Two-orbital bosons with pair exchange on the ladder with unequal legs at filling 1

Each site of the infinite ladder with unequal legs (one leg of A sites and one of B sites) holds any number of bosons a and b, with n = n_a + n_b. An A site (1/2 of all) has 2 AA bonds and 1 rung bond, and a B site has 2 BB bonds and 1 rung bond.
H = −Σ_AA K_ij − Σ_BB K_ij − ½ Σ_rung K_ij + Σ u_i, with K_ij = a_i†a_j + b_i†b_j + h.c. and u = (9/8)n(n − 1) − (3/8)(a†² + b†²)(a² + b²), to which B sites add ½n.
Bound e, the lowest energy per site at mean density ⟨n⟩ = 1.

Bounds and percentage ranges are rounded outwards (lower ends down, upper ends up), and the tail's coefficients down. Gaps and other percentages come from the printed numbers.

Anderson's bound writes H as a sum of overlapping cluster Hamiltonians h, each at least its lowest level. A chemical potential handles the density: replacing u by v = u + 1.2n shifts e by 1.2. Each h conserves N = Σ n, so small N can be diagonalized (levels at or near the minimum are rounded down, to certified floors). For the tail of large N, h is bounded by a sum of one-site floors, since ±K_ij ≤ n_i + n_j, and (a†² + b†²)(a² + b²) ≤ n² gives u ≥ −(9/8)n + ¾n² before the shift on B.
An AA bond has h = −K₁₂ + 0.4(v₁ + v₂). On |b, b⟩, |a, b⟩, |a, a⟩, |b², 0⟩, |ab, 0⟩, |a², 0⟩ (symmetrized) it is [0.96, 0, 0, −2, 0, 0; 0, 0.96, 0, 0, −2, 0; 0, 0, 0.96, 0, 0, −2; −2, 0, 0, 1.56, 0, −0.3; 0, −2, 0, 0, 1.86, 0; 0, 0, −2, −0.3, 0, 1.56]. For N = 0…5 the lowest levels are 0, −0.52, −0.8957, −0.868, −0.691, −0.085. For whole n the floor is 0.3n² − 0.97n ≥ 0.6n − 2.01 on each end, so h ≥ 0.6N − 4.02, which is at least −0.42 from N = 6 on.
A BB bond has h = −K₁₂ + 0.4(v₁ + v₂). For N = 0…4 the lowest levels are 0, −0.32, −0.4957, −0.268, 0.109. For whole n the floor is 0.3n² − 0.77n ≥ 0.7n − 1.74 on each end, so h ≥ 0.7N − 3.48, which is at least 0.02 from N = 5 on.
A rung bond, from A to B, has h = −½K₁₂ + 0.2v₁ + 0.2v₂. For N = 0…4 the lowest levels are 0, −0.212, −0.3521, −0.289, −0.151. For whole n the floor is 0.15n² − 0.485n ≥ 0.3n − 1.005 on A and 0.15n² − 0.385n ≥ 0.3n − 0.77 on B, so h ≥ 0.3N − 1.775, which is at least −0.275 from N = 5 on.
So e ≥ −1.2 + 1/2 × (−0.8957) + 1/2 × (−0.4957) + 1/2 × (−0.3521) ≥ −2.072.

For the star of bonds around an A site, let h be 0.63u + 0.58n at the centre, plus the mean of 0.35u + 0.48n − K over its 2 AA neighbours, plus 0.14u + 0.09n − 0.315K for its rung neighbour. For N = 0…7 the lowest levels are 0, −0.392, −0.707, −0.865, −0.9789, −0.975, −0.931, −0.776, and none is below −0.582 from there to N = 11. For whole n the floor is 0.4725n² − 1.44375n ≥ 0.4n − 1.7975 on the centre, 0.13125n² − 0.45688n ≥ 0.4n − 1.38939 on each of 2 tips and 0.105n² − 0.3125n ≥ 0.4n − 1.1925 on one tip, so h ≥ 0.4N − 5.76878, which is at least −0.9688 from N = 12 on.
For the star of bonds around a B site, let h be 0.53u + 0.54n at the centre, plus the mean of 0.33u + 0.56n − K over its 2 BB neighbours, plus 0.02u + 0.13n − 0.185K for its rung neighbour. For N = 0…7 the lowest levels are 0, −0.196, −0.335, −0.361, −0.3656, −0.314, −0.248, −0.139, and none is below −0.017 from there to N = 13. For whole n the floor is 0.3975n² − 0.97625n ≥ 0.2n − 0.77875 on the centre, 0.12375n² − 0.32313n ≥ 0.2n − 0.55126 on each of 2 tips and 0.015n² − 0.0775n ≥ 0.2n − 1.2825 on one tip, so h ≥ 0.2N − 3.16377, which is at least −0.3638 from N = 14 on.
The stars add up to H with u replaced by u + 1.19n, so e ≥ −1.19 + 1/2 × (−0.9789) + 1/2 × (−0.3656) ≥ −1.863.

Trial states bound e from above. The best Gutzwiller product of one-site states that was found has probabilities P(0), P(1), … ≈ 0.241, 0.446, 0.248, 0.058, 0.007, <0.001, … with a condensate amplitude of 1.04 on A, and 0.367, 0.442, 0.163, 0.026, 0.002, <0.001, … with a condensate amplitude of 0.91 on B. From its unrounded amplitudes, on-site energy 0.6955 and hopping −2.381 give e ≤ −1.685. Products of clusters of 2 sites, holding 1/2 of the AA bonds and 1/2 of the BB bonds, give −1.700. Matrix-product states of bond dimension 2, 4 and 8 give −1.713, −1.734 and −1.744.

In the table, a cluster's bonds first have equal weights within a class, each with its share of its ends. Then each u, n and bond gets its own weight. The chemical potential is optimized for every entry. Sectors up to the listed N (lower for a row's smaller clusters) are certified one by one, on symmetric states, which hold the lowest level by Perron–Frobenius. An asterisk means that the tail's floor is reached, so a higher N could do better. Gaps from the reweighted bounds to −1.744 are relative to T = 2.38, the size of the hopping energy in the matrix-product state.
clusters | sites | N ≤ | states in the largest sector | e ≥ (equal) | e ≥ (reweighted) | gap | seconds
bonds | 2, 2, 2 | 18 | 1330 | −2.072 | −2.070 | 14% | 2
pairs of adjacent bonds of one class + rung bonds | 3, 3, 2 | 20 | 26818 | −1.963 | −1.918* | 7.3% | 18
stars | 4, 4 | 12 | 26244 | −1.868 | −1.862 | 5.0% | 9
4-rings | 4 | 12 | 25236 | −1.901 | −1.901 | 6.6% | 3

Once averaged over the lattice's symmetries, a state has the same ⟨n⟩, ⟨u⟩ and ⟨K⟩ throughout each class, and reweighting exploits that. The optimum of the equally weighted stars has these uncertified averages:
part | averages | its best share of the class's u or K
α: 1 A site of degree 3 | ⟨n⟩ = 1.10, ⟨u⟩ = 0.44 | 0.63
β: 2 A sites of degree 1 | ⟨n⟩ = 1.08, ⟨u⟩ = 0.39 | 0.35
γ: 1 B site of degree 1 | ⟨n⟩ = 0.73, ⟨u⟩ = 0.53 | 0.14
2 AA bonds α–β | ⟨K⟩ = 2.13 | 1.00
1 rung bond α–γ | ⟨K⟩ = 1.76 | 0.63
δ: 1 B site of degree 3 | ⟨n⟩ = 0.92, ⟨u⟩ = 0.75 | 0.53
ε: 2 B sites of degree 1 | ⟨n⟩ = 0.91, ⟨u⟩ = 0.72 | 0.33
ζ: 1 A site of degree 1 | ⟨n⟩ = 1.20, ⟨u⟩ = 0.45 | 0.02
2 BB bonds δ–ε | ⟨K⟩ = 1.79 | 1.00
1 rung bond δ–ζ | ⟨K⟩ = 2.01 | 0.37
After reweighting, ⟨u⟩ = 0.44 on A sites, ⟨u⟩ = 0.71 on B sites, ⟨K⟩ = 2.16 on AA bonds, ⟨K⟩ = 1.92 on rung bonds and ⟨K⟩ = 1.76 on BB bonds. Leaving the weights of n, of u or of the bonds unoptimized gives −1.862, −1.864 or −1.862. With all weights free, also making equivalent sites agree on every P(n) up to n = 4 adds nothing visible. Thus −1.862 ≤ e ≤ −1.744, and the Gutzwiller bound is too high by 2.4% to 7.5% of T.

With the hopping scaled by s, using reweighted bonds:
s | e ≥ | Gutzwiller e ≤
1/4 | −0.216 | −0.019
1/2 | −0.827 | −0.530
3/4 | −1.447 | −1.096
5/4 | −2.694 | −2.285
3/2 | −3.318 | −2.891
2 | −4.567 | −4.115
As e is concave in s, the true hopping energy at s = 1 is at least (−4.567 + 1.744)/1 = −2.823 and at most (−1.744 + 0.216)/0.75 < −2.037.